Boundary terms in a cluster bound for the ionic Hubbard model on the chain at n = 1

Spin-½ electrons move on an infinite one-dimensional lattice with sites A and B in each cell. Each cell's bonds, with the far end's cell offset in brackets, are A–B, B–A(1). Each site has two bonds.

  H = −Σ_bonds t T_ij + Σ_sites [(U/2) q_i² + ε q_i],

with T_ij = Σ_σ (c†_iσ c_jσ + h.c.) and q_i = n_i − 1. Here t = 1 and U = 8; ε = 2 on A; ε = −2 on B. There is n = 1 electron per site, and e is the ground-state energy per site.

Take the cluster A0 B0 A1 B1 A2, with sites numbered 1 to 5 in that order. Sites are named by position, so B1 is site B of cell 1. Which equalities between the means of equivalent operators raise its lower bound on e most, once the weights of H's own terms are optimized?

Bounds are rounded outwards (lower ones down, upper ones up). Gaps and percentages come from the printed numbers.

Averaging a ground state over the lattice's symmetries keeps its energy and gives equivalent terms equal means. So if a cluster operator h has the same total coefficient, for each type of term, as one cell of H − μ Σ q_i, then 2e = ⟨h⟩, which is at least the lowest level λ of h over all sectors of particle number and Sᶻ. Each bound has its own best μ, and a cluster's means refer to a mixture of the lowest states of h with the right density. The cluster has the bonds 12 23 34 45. Equal weights give
  h = −0.5(T_12 + T_23 + T_34 + T_45) + (4/3)(q_1² + q_3² + q_5²) + 2(q_2² + q_4²) + (2/3)(q_1 + q_3 + q_5) − (q_2 + q_4) − μ[(1/3)(q_1 + q_3 + q_5) + 0.5(q_2 + q_4)],
and e ≥ −0.47102 at μ ≈ −1.25. The largest sector has 100 states. Some of the means that should agree are (uncertified)
  q_1² 0.119, q_3² 0.164;
  q_1 −0.086, q_3 −0.112;
  T_12 0.980, T_23 0.720.
The optimized weights, at μ = −0.2, round to
  h = −0.57(T_12 + T_45)/2 − 1.43(T_23 + T_34)/2 + 0.27(q_1² + q_5²)/2 + 3.73 q_3² + 4(q_2² + q_4²)/2 + 0.27(q_1 + q_5)/2 + 1.93 q_3 − 1.8(q_2 + q_4)/2.
With 0, 1, 2, … electrons the lowest levels are about 7.60, 4.08, 1.03, −0.70, −0.860, −0.858, −0.61, −0.25, 0.75, 2.53, 8.40. The proved minimum gives e ≥ −0.86030/2 = −0.43015. A separate certificate, not shown, has less rounded coefficients, and its own minimum over all particle numbers gives −0.42905.

Upper bounds come from trial states. Uncorrelated sites, filled at random so as to minimize just the on-site terms, have energy 0. A Hartree–Fock state (local spins up to 0.45, hardly any net spin) gives e ≤ −0.30784. Matrix-product states of bond dimension 16, 40 and 100 give e ≤ −0.40204, −0.40275 and −0.40281. A gap is the distance from a lower bound to −0.40281, relative to the energy 0.40281 gained over the uncorrelated sites.

If operators F and G are equivalent in the lattice, a multiple of F − G may be added to h, and the best one forces ⟨F⟩ = ⟨G⟩. Below, operators are averaged over the permutations generated by (1 5)(2 4). We write S_i for the spin at i, X_ij = Σ_σ (c†_iσ c_jσ + h.c.)(n_i,−σ − ½) and R_kij = c†_k↑ c†_k↓ (c_i↓ c_j↑ + c_j↓ c_i↑) + h.c. For the five types of operator whose means disagree most, among simple ones on up to three orbitals, imposing just the most violated relation gives
  S_1·S_2 − S_2·S_3, with mean 0.027: e ≥ −0.42843;
  X_12 − X_32, with mean 0.020: e ≥ −0.42793;
  R_312 − R_123, with mean 0.010: e ≥ −0.42867;
  X_13 − X_31, with mean 0.007: e ≥ −0.42888;
  q_1 S_2·S_3 − q_3 S_1·S_2, with mean 0.006: e ≥ −0.42849.
Each step below makes such trials and keeps the best, reoptimizing all coefficients. An arrow is a translation, and ~ another symmetry.
step | F | G | their sites | ⟨F⟩, ⟨G⟩ before | both after | lower bound | its rise as a share of the starting gap
1 | X_12 | X_32 | A0 B0 ~ A1 B0 | −0.150, −0.170 | −0.165 | −0.42793 | 4.3%
2 | X_21 | X_23 | B0 A0 ~ B0 A1 | 0.174, 0.157 | 0.164 | −0.42637 | 5.9%
3 | S_1·S_2 | S_2·S_3 | A0 B0 ~ B0 A1 | −0.373, −0.387 | −0.382 | −0.42620 | 0.6%

Optimizing the weights of H's terms imposes 3 relations and gives −0.42905. Whole families, with P_ij = c†_i↑ c†_i↓ c_j↓ c_j↑ + h.c., Y_ij = Σ_σ (c†_iσ c_jσ + h.c.)(n_i,−σ − n_j,−σ)² and S_ij = ½ c†_i σ c_j + h.c. (σ being the Pauli matrices), add to that:
family | more relations | lower bound | share of that gap closed
+ X_ij | 3 | −0.42636 | 10%
+ q_i q_j² | 3 | −0.42783 | 4.6%
+ S_i·S_j | 1 | −0.42843 | 2.4%
+ q_k S_i·S_j | 1 | −0.42849 | 2.1%
+ P_ij | 1 | −0.42854 | 1.9%
+ R_kij | 1 | −0.42867 | 1.4%
+ q_i q_j | 1 | −0.42874 | 1.2%
+ q_i² q_j² | 1 | −0.42888 | 0.6%
+ q_k² T_ij | 1 | −0.42894 | 0.4%
+ q_k T_ij | 1 | −0.42898 | 0.3%
+ Y_ij | 1 | −0.42902 | 0.1%
+ the families on up to two orbitals together | 11 | −0.42616 | 11%
+ the families on up to three orbitals together | 17 | −0.42610 | 11%
The first eight families' largest mismatches at the optimized weights are X_12 −0.150 against X_32 −0.170; q_1 q_3² −0.012 against q_3 q_1² −0.014; S_1·S_2 −0.363 against S_2·S_3 −0.390; q_1 S_2·S_3 0.032 against q_3 S_1·S_2 0.026; P_12 0.047 against P_23 0.043; R_312 −0.001 against R_123 −0.011; q_2 q_3 −0.069 against q_1 q_2 −0.071; q_1² q_2² 0.073 against q_2² q_3² 0.071.
The families q_k² S_i·S_j and S_k·S_ij, with two relations in all, gain next to nothing alone and have no row. The last row took 0.3 s from a warm start, and the three chosen relations reach 97% of its gain over their starting point.

The gap 0.02329 of the best bound splits among the terms of H by the difference of their uncertified means:
term | coefficient per site | mean in the bound | in the best trial state | part of the gap
q_i² on A | 2 | 0.13680 | 0.12401 | −0.0256
q_i on A | 1 | −0.09834 | −0.08897 | 0.0094
q_i² on B | 2 | 0.13849 | 0.12401 | −0.0290
q_i on B | −1 | 0.09834 | 0.08897 | 0.0094
T_ij | −1 | 0.77997 | 0.72092 | 0.0591

Result: −0.42610 ≤ e ≤ −0.40281, a gap of 5.8%. The lower bound comes from adding the families on up to three orbitals together, by a separate certificate that is not shown. The best mean-field energy found, −0.30784, is too high by 0.09497 to 0.11826.